Quantum free energy of scalar vibrations on the bilayer Lieb lattice at T = 1/4

The infinite bilayer Lieb lattice has sites A to F in each cell (r₁,r₂). The bonds are A–B, A–C, A–C(−1,0), A–E, A–E(0,−1), B–D, B–D(−1,0), B–F, B–F(0,−1), C–D, E–F and their translates, where a bare letter means cell 0. Each site has one displacement u, with mass 1 on A, B and 4 on C, D, E, F. Bonds have energy ½κ(u − u′)², with κ = 1 on every bond. With ħ and Boltzmann's constant 1, bound W, the excess of the quantum over the classical free energy per mode.

Bounds are rounded outwards (lower ones down, upper ones up), and the gaps between them come from the printed numbers.

W is the mean of g = T ln(sinh y/y), y = 2√x, over the eigenvalues x = ω² of D, the matrix of force constants with each row divided by the mass of its site. As a sum of T ln(1 + x/ν²) over Matsubara frequencies ν, g(x) has derivatives of alternating sign. The absolute entries of D map the site weights (4, 4, 1, 1, 1, 1) to (28, 28, 3, 3, 3, 3), at most 7 times as much, so x ≤ 7.

Each of the two sites A and B has four springs to mass 4 and one spring to mass 1, so Dᵢᵢ = 5 and (D²)ᵢᵢ = 5² + 4×1/4 + 1 = 27.
Each of the four sites C, D, E and F has one spring to mass 4 and two springs to mass 1, so Dᵢᵢ = 3/4 and (D²)ᵢᵢ = (3/4)² + 1/16 + 2×1/4 = 9/8.

For k = 0, 1, …, the moments mₖ = ⟨xᵏ⟩ begin 1, 13/6, 39/4, 1267/24, 4811/16, 168553/96, 667365/64, 24078739/384. The means of (7 − x)xᵏ begin 29/6, 65/12, 371/24, 3305/48, 33509/96, 357647/192.

A Gauss, Radau or Lobatto rule replaces the spectrum by a few weighted nodes with the same moments up to order K, fixing none, one or both ends of x's range as nodes. The others are the roots of a polynomial that is orthogonal under the weight which vanishes at those ends. The rule integrates a Hermite interpolant of g, whose remainder has one sign, so rules with a node at 0 give lower bounds and the others upper bounds.
K = 1: Lobatto gives (29/42) g(0) + (13/42) g(7), so W ≥ 0.226.
   Gauss gives g(13/6), so W ≤ 0.293.
K = 2: Radau gives (14/27) g(0) + (13/27) g(9/2), so W ≥ 0.253.
   Radau gives (841/1023) g(65/58) + (182/1023) g(7) ≈ 0.136 + 0.130, so W ≤ 0.266.
K = 3: Lobatto gives 0.4193 g(0) + 0.4578 g(371/130) + 0.1229 g(7) ≈ 0 + 0.16788 + 0.09009, so W ≥ 0.2579.
   Gauss, from the roots of 364x² − 2280x + 1391, gives 0.6972 g(0.6850) + 0.3028 g(5.579) ≈ 0.0734 + 0.1876, so W ≤ 0.2610.
K = 4: Radau, from the roots of 2782x² − 19695x + 20843, gives 0.2540 g(0) + 0.478532 g(1.29528) + 0.267426 g(5.78416) ≈ 0 + 0.089719 + 0.170226, so W ≥ 0.25994.
   Radau, from the roots of 726x² − 3985x + 2144, gives 0.66462 g(0.60462) + 0.27549 g(4.8844) + 0.0598934 g(7) ≈ 0.06228 + 0.15432 + 0.04391, so W ≤ 0.26051.
K = 5: Lobatto, from the roots of 17152x² − 105770x + 83823, gives 0.1659 g(0) + 0.52909 g(0.93395) + 0.261595 g(5.23268) + 0.043383 g(7) ≈ 0 + 0.074009 + 0.154416 + 0.031802, so W ≥ 0.26022.
   Gauss, from the roots of 2824x³ − 28760x² + 76076x − 33505, gives 0.63131 g(0.54773) + 0.16651 g(3.5715) + 0.20218 g(6.0649) ≈ 0.05393 + 0.07311 + 0.13333, so W ≤ 0.26037.
K = 6: Radau, from the roots of 4020600x³ − 44611232x² + 134256720x − 75159643, gives 0.09281 g(0) + 0.568858 g(0.721582) + 0.1685496 g(4.187570) + 0.1697848 g(6.186513) ≈ 0 + 0.0628250 + 0.0838567 + 0.1136290, so W ≥ 0.260310.
   Radau, from the roots of 778920x³ − 6976224x² + 15733720x − 6416981, gives 0.610014 g(0.521351) + 0.135643 g(2.80851) + 0.2276663 g(5.626417) + 0.0266764 g(7) ≈ 0.0497432 + 0.0490985 + 0.1419447 + 0.0195553, so W ≤ 0.260342.

Gaps are relative to the last row's midpoint, W ≈ 0.260.
K | W ≥ | W ≤ | gap/W
6 | 0.260310 | 0.260342 | 0.012%
7 | 0.2603134 | 0.2603182 | 0.0018%
8 | 0.26031682 | 0.26031764 | 0.00032%
9 | 0.26031726 | 0.26031747 | 8.1×10⁻⁵%
These rules and 20 exact moments took 0.1 s. The Wigner–Kirkwood series begins 13/36 − 13/60 + 362/1215 − 4811/9450 ≈ −0.06671, with growing terms from the second on. At K = 8, knowing only x ≤ 14 gives W ≤ 0.26031784, and having no ceiling W ≤ 0.26031812, which multiply the gap by 1.2 and 1.6.

Doubling the mass of every C changes the moments to 1, 101/48, 1227/128, 159545/3072, 7246625/24576, …, and K = 9 then gives 0.25181860 ≤ W′ ≤ 0.25181879. The reduced isotopic partition-function ratio r per C has ln r = 6(W − W′)/T, so 0.2039632 ≤ ln r ≤ 0.2039729, where Bigeleisen and Mayer's first-order formula gives 0.250.